Lower bounds from smaller clusters, for t d d̄ p̄

Four point charges move in continuous three-dimensional space, with H = Σ pᵢ²/2mᵢ + Σᵢ<ⱼ qᵢqⱼ/rᵢⱼ and ħ = 1. Particles 1 to 4 are t, d, d̄, p̄, with charges +1, +1, −1, −1 and masses 26.58, 17.75, 17.75, 8.88 in muon masses, so that energies are in muonic hartree. Only Coulomb forces act, and nothing decays. E is the bottom of the spectrum, at zero total momentum. Labels such as 13 name groups of particles. Bound E by splitting H.

Bounds are rounded outwards (lower ones down, upper ones up), with the hydrogen molecules' inverse masses and each ν in the sums over pairs rounded down. Gaps, and percentages of them, come from the printed numbers.

If H is split into pieces, E is at least the sum of their ground energies. An attraction −g/r with kinetic energy νk²/2, where the momentum k is conjugate to the separation, has the ground energy −g²/(2ν). An isolated pair has ν = 1/mᵢ + 1/mⱼ:
attracting pairs | g | ν | energy alone
13 | 1 | 1/26.58 + 1/17.75 | −5.321
14 | 1 | 1/26.58 + 1/8.88 | −3.328
23 | 1 | 1/17.75 + 1/17.75 | −4.438
24 | 1 | 1/17.75 + 1/8.88 | −2.959

Drop the repulsions (12, 34) and divide each particle's kinetic energy equally among its attractions. Rounded down, the pairs get ν₁₃ = 0.04698; ν₁₄ = 0.07511; ν₂₃ = 0.05633; ν₂₄ = 0.08447, so E ≥ −½[1/0.04698 + 1/0.07511 + 1/0.05633 + 1/0.08447] ≥ −32.096. Better, particle 1 gives 0.79 to 13 and 0.21 to 14; 2 gives 0.8 to 23 and 0.2 to 24; 3 gives 0.64 to 13 and 0.36 to 23; 4 gives 0.51 to 14 and 0.49 to 24. Then ν₁₃ = 0.06577; ν₁₄ = 0.06533; ν₂₃ = 0.06535; ν₂₄ = 0.06644, and E ≥ −½[1/0.06577 + 1/0.06533 + 1/0.06535 + 1/0.06644] ≥ −30.433.

At zero total momentum p₁ can be eliminated, and any combination Σcₙpₙ with cⱼ − cᵢ = 1 (and c₁ = 0) is conjugate to the separation of i and j. A semidefinite program picks
k₁₃ = 0.572p₂ + p₃ + 0.366p₄, ν₁₃ = 0.0775
k₁₄ = 0.359p₂ + 0.217p₃ + p₄, ν₁₄ = 0.1007
k₂₃ = −0.655p₂ + 0.345p₃ − 0.194p₄, ν₂₃ = 0.0863
k₂₄ = −0.418p₂ − 0.111p₃ + 0.582p₄, ν₂₄ = 0.1057
To three decimals, Σνk² is 0.094p₂² + 0.094p₃² + 0.15p₄² + 0.075p₂·p₃ + 0.075p₂·p₄ + 0.075p₃·p₄, and twice the kinetic energy is 0.094p₂² + 0.094p₃² + 0.15p₄² + 0.075p₂·p₃ + 0.075p₂·p₄ + 0.075p₃·p₄. Unrounded, the latter minus the former is positive semidefinite. So E ≥ −½[1/0.0775 + 1/0.1007 + 1/0.0863 + 1/0.1057] ≥ −21.941.

A triple can also keep part of a repulsion. Each takes a positive part of the kinetic form, which fixes its three ν (rounded here, with their shares of the isolated values; the rest of each is spent in triples that lack that pair). Its energy is at least inf (hφ)/φ for its Hamiltonian h and any φ > 0 (Barta). Here log φ is a polynomial of 255 terms in compactified distances, and Bernstein expansions verify the infimum. With optimized shares:
134: potential −0.45/r₁₃ − 0.59/r₁₄ + 0.56/r₃₄, with ν₁₃ = 0.04216 (45%), ν₁₄ = 0.06764 (45%), ν₃₄ = 0.01759 (10%). Its pair 14 alone would have −2.573, and the triple is above −2.5912.
234: potential −0.36/r₂₃ − 0.52/r₂₄ + 0.44/r₃₄, with ν₂₃ = 0.04350 (39%), ν₂₄ = 0.07298 (43%), ν₃₄ = 0.01028 (6.1%). Its pair 24 alone would have −1.853, and the triple is above −1.8767.
123: potential −0.55/r₁₃ − 0.64/r₂₃ + 0.67/r₁₂, with ν₁₃ = 0.05079 (54%), ν₂₃ = 0.06609 (59%), ν₁₂ = 0.00875 (9.3%). Its pair 23 alone would have −3.099, and the triple is above −3.1203.
124: potential −0.41/r₁₄ − 0.48/r₂₄ + 0.33/r₁₂, with ν₁₄ = 0.07349 (49%), ν₂₄ = 0.08449 (50%), ν₁₂ = 0.00314 (3.3%). Its pair 24 alone would have −1.363, and the triple is above −1.7881.
So E ≥ −2.5912 − 1.8767 − 3.1203 − 1.7881 ≥ −9.377.

Alternatively, keep all six forces. At each distance R of its nuclei, a hydrogen molecule's electrons lie above the clamped curve W(R), which includes 1/R and is bounded below separately. Let −ε(s) be the resulting lower bound on the nuclear motion sk²/2 + W, so that ε(0) = 1.1746. Let 3 and 4 play the molecule's electrons, with an inverse mass of at least a = 0.05633, and keep only the relative motion of 1 and 2, whose inverse masses, rounded down, add up to ν = 0.09395. Scaling gives s = ν/a ≥ 1.6, and E ≥ −ε/a = −1.0118/0.05633 ≥ −17.963. Better, give a share θ of the whole potential to this molecule, with a = 0.05633, and the rest to a second, of opposite charges, in which 1 and 2 play the electrons, with inverse mass b = 0.03762. What is left lets the nuclei vibrate with s = (0.09395 − 2b)/a ≥ 0.33 and (0.16893 − 2a)/b ≥ 1.4. So E ≥ −1.0380θ²/a − 1.0118(1 − θ)²/b, whose maximum, near θ = 0.593, is at least −10.936. The value ε = 1.0118 isn't set by the well, but is all that is proved about W beyond R = 170.

From above, 200 correlated Gaussians give E ≤ −8.372, in ball arithmetic. Relative to that energy:
pieces | E ≥ | gap | seconds
pairs, equal shares | −32.096 | 283% | –
pairs, tuned shares | −30.433 | 264% | –
pairs, mixed momenta | −21.941 | 162% | 0.06
triples | −9.377 | 12% | 120
one hydrogen molecule | −17.963 | 115% | –
two hydrogen molecules | −10.936 | 31% | –
Thus −9.377 ≤ E ≤ −8.372, from the row for triples. Triples close 93% of the gap that pairs leave.

The rest is uncertified. The triples' own trial energies add up to −9.309, so up to about 6.8% of their gap comes from bounding them, and the rest from the splitting. With the repulsions dropped, the best triples would give about −21.3. In the Gaussian state the repulsion is 3.28 (12) and 3.09 (34), or 47% of the pairs' gap of 13.569. Each triple's mean in that state exceeds its bound. The last column is the loss, relative to |E|, of the best splitting without that triple and its copies.
triple | mean | excess, over all copies | loss without it
134 | −2.3113 | 0.2799 | 19%
234 | −1.6050 | 0.2717 | 15%
123 | −2.9171 | 0.2032 | 32%
124 | −1.5388 | 0.2493 | 15%

The relaxations' optimal ⟨1/r⟩, beside the Gaussian state's:
pairs | coupling | pairs' optimum | triples' optimum | Gaussians
12 | +1 | dropped | 3.5 | 3.28
13 | −1 | 12.9 | 8.1 | 9.18
14 | −1 | 9.93 | 5.4 | 3.91
23 | −1 | 11.6 | 6.3 | 4.64
24 | −1 | 9.46 | 5.3 | 5.39
34 | +1 | dropped | 3.0 | 3.09